Building a superpotential for a charge with two screening lengths in two dimensions, one function at a time

In the continuum in two dimensions, H = −½∇² + V(r) in atomic units, with V(r) = −(4e^(−r) + 10e^(−4r))/r. Bound the lowest level E with m = 0 by factorizing H. Errors are relative to the binding energy.

Bounds are rounded outwards (lower ones down, upper ones up). Errors come from the printed numbers, unless stated otherwise.

For m = 0 and any φ(r), let A = d/dr − 1/(2r) + φ. On reduced radial functions H = ½A†A + L, where L = V + ½(φ′ + φ/r − φ²), so E ≥ inf L (Barta), as A†A ≥ 0. If the solution of Au = 0 has a finite norm and energy, it gives the upper bound ⟨L⟩. Maximizing inf L is a convex problem. Of 27 candidate terms, each step adds the one that does best and can be rounded and proved in interval arithmetic, with near ties going to the shorter formula. A few of the others, picked by rank, are compared with it, using unrounded and uncertified optima. The tables give each step's bounds, L at a few radii, and the time to round and prove the lower bound. Errors are measured from the middle of the node count's interval.

1. Alone, a constant leaves an error of 12%. Using 1/(0.1 + r) instead would make it 2.9 times as large, and using e^(−10r) instead would make it 3.4 times as large. With φ = 28, L = 14/r − 392 − 4e^(−r)/r − 10e^(−4r)/r ≥ −392, tightest at r = ∞. Here u = √r exp(−28r).
2. Adding 1/(0.1 + r) removes 89% of the error. That gain would be 98% as large with e^(−10r), under 1% with r/(0.01 + r²) and under 1% with 1/r. With φ = 26.65 + 0.15/(0.1 + r), L = 13.325/r − 355.11125 + 0.075/(r(0.1 + r)) − 3.9975/(0.1 + r) − 0.08625/(0.1 + r)² − 4e^(−r)/r − 10e^(−4r)/r ≥ −355.2, tightest at r ≈ 0.014 and ∞. Here u = √r (0.1 + r)^(−0.15) exp(−26.65r).
3. Adding r e^(−10r) removes 97% of the error. That gain would be 99.6% as large with e^(−20r), 90% with r e^(−100r²) and under 1% with 1/√r. With φ = 26.49 + 0.1513/(0.1 + r) + 11.83r e^(−10r), L = 13.245/r − 350.86005 + 0.07565/(r(0.1 + r)) − 4.007937/(0.1 + r) − 0.087095845/(0.1 + r)² − 4e^(−r)/r − 10e^(−4r)/r + 11.83e^(−10r) − 372.5267r e^(−10r) − 1.789879r e^(−10r)/(0.1 + r) − 69.97445r²e^(−20r) ≥ −350.87, tightest at r ≈ 0.0071, 0.044 and ∞.
4. Adding r/√(0.0025 + r²) removes 45% of the error. That gain would be 54% as large with r e^(−400r²). With φ = 26.64 + 0.136/(0.1 + r) + 14r e^(−10r) − 0.155r/√(0.0025 + r²), φ′ = −13.6/(1 + 10r)² + (14 − 140r)e^(−10r) − 3.1/(1 + 400r²)^(3/2) and L ≥ −350.813, tightest at r ≈ 0.019 and 0.048.

A validated node count gives −350.742903 < E < −350.742901.
step | lower | error | upper | error | L(0.002) | L(0.012) | L(0.03) | L(0.06) | L(0.1) | time
1 | −392 | 12% | −350.7368 | 0.0017% | −348 | −349 | −350 | −353 | −355 | 5 ms
2 | −355.2 | 1.3% | −350.727 | 0.0045% | −328.6 | −355.1 | −352.6 | −347.5 | −343.5 | 40 ms
3 | −350.87 | 0.036% | −350.74258 | 0.000092% | −350.52 | −350.84 | −350.84 | −350.79 | −349.85 | 70 ms
4 | −350.813 | 0.020% | −350.74268 | 0.000063% | −350.724 | −350.801 | −350.806 | −350.791 | −350.127 | 0.1 s

Refitting without one term multiplies the final unrounded error by 100 (a constant), 11 (1/(0.1 + r)), 7.2 (r e^(−10r)) and 1.8 (r/√(0.0025 + r²)).